Ground state of 21 particles with the Coulomb repulsion 1/r in a 2D harmonic trap

21 identical classical particles move in 2 dimensions, each with the energy U = ρ²/2 at distance ρ from the centre. Each of the 210 pairs adds v = 1/r, with r the straight-line distance. Enclose the lowest energy E₀ over all configurations.

Bounds are rounded outwards (lower ones down, upper ones up). Gaps come from the printed bounds.

The tangent in r² at r = 2.76 gives v ≥ 0.54347 − 0.023782r² (rounded outwards). As Σ_pairs r² ≤ 21 Σρ², each particle is left with U − 0.499422ρ² ≥ 0, and E₀ ≥ 114.1. A regular 21-gon at ρ = 2.2 has the distances 0.656, 1.297, 1.909, 2.479, 2.993, 3.44, 3.811, 4.096, 4.29, 4.388. Unrounded, they give v = 1.525, 0.7711, 0.5238, 0.4035, 0.3341, 0.2907, 0.2624, 0.2441, 0.2331, 0.2279, with U = 2.42, so E₀ ≤ 152.0.

The best of 600 numerical descents (one mirror line), with its particles grouped by ρ, and with distances and energies from the unrounded positions:
particles | ρ | azimuths φ (°) | nearest r | ΣU | Σv within
1 | 0.002 | 0 | 1.27 | 2×10⁻⁶ | 0
7 | 1.27 to 1.28 | 26 78 130 180 230 282 334 | 1.09 to 1.12 | 5.722 | 12.620
13 | 2.39 to 2.56 | 0 27 55 83 110 138 166 194 222 250 277 305 333 | 1.19 to 1.2 | 40.202 | 29.052
Pairs between rows add 5.475 (1 with 2), 5.232 (1 with 3), 39.470 (2 with 3). The total, verified and rounded up, gives E₀ ≤ 137.774.

Let K(x, x′) = Σ_m K_m(ρ, ρ′) cos m(φ − φ′). If each K_m is a positive semidefinite form in a few functions of ρ, then Σ_ij K, with i = j included, is a sum of squares. Subtracting it and sharing the one-body terms among the pairs gives E₀ ≥ 210 min [v − 2K(x, x′) + W(x) + W(x′)] with W = [U − K(x, x)]/20. With functions adapted to the trial configuration above, a semidefinite program picks K at sampled positions, and the minimum is then bounded rigorously on small cells, and far out by the growth of U. Its dual, the relaxed optimum, is a pair distribution that no configuration need have. The table gives its (uncertified) particle count and mean ρ in zones cut midway between the rows above. Gaps are relative to 21a|v′(a)| = 17.6, with a = 1.19 the median nearest distance.
functions for m = 0, 1, … | relaxed optimum | lower bound | gap | seconds
3 2 1 1 1 | 0.7 at 0.23, 12.8 at 1.5, 7.5 at 2.54 | 129.76 | 46% | 6.1
4 3 2 2 1 1 1 | 1.26 at 0.2, 3.09 at 1, 16.65 at 2.2 | 134.80 | 17% | 7.3
6 4 4 3 3 2 2 1 1 1 1 | 1.01 at 0.19, 7.49 at 1.3, 12.5 at 2.49 | 137.315 | 2.6% | 9.5
8 6 6 5 5 4 4 3 3 2 2 2 1 1 1 | 1.1 at 0.28, 7.8 at 1.34, 12.1 at 2.53 | 137.694 | 0.45% | 15
10 8 8 7 7 6 6 6 5 5 4 4 3 3 3 2 2 2 1 1 1 | 1.37 at 0.29, 7.33 at 1.36, 12.3 at 2.52 | 137.727 | 0.27% | 27

A harmonic costs nothing on a thin ring where its own sum vanishes. On the trial's largest row, the unrounded angles give Σ_ij cos m(φ − φ′) = 0.01, 2×10⁻⁷, 0, 3×10⁻⁷, 0.0002, 0.01, 0.02, 0.0002, 6×10⁻⁸, 8×10⁻⁸, 0.0007, 0.75, 167.11, 1.03 for m = 1 to 14. Of the best kernel's gap of 0.047 (with shares from unrounded values), 24% is the trial's Σ_ij K, led by m = 0 (18%) and m = 6 (3%). Passing from sampled positions to whole cells loses 50%, and the rest is pairs above the minimum.

The number n of particles with ρ < 1.8125 is 8 in the trial and 8.7 in the best kernel's relaxed optimum. Once n is fixed, pairs with two, one or no particles there can have separate minima. For n = 8 a new kernel gives 28 × 0.653954 + 104 × 0.655749 + 78 × 0.656821 ≥ 137.740. One more kernel is made for n = 0 to 7 together and one for n = 9 to 21 together (91 s in all), and each n takes the best bound from any kernel, the earlier ones included:
n | E, at least
0 to 5 | 137.884
6 | 137.835
7 | 137.784
8 | 137.740
9 | 137.734
10 | 137.747
11 | 137.758
12 | 137.770
13 to 21 | 137.781
Bounds above 137.774 rule out all but n = 8 to 12 for a ground state. In all, 137.734 ≤ E₀ ≤ 137.774, a gap of 0.23% against the tangent's 135%.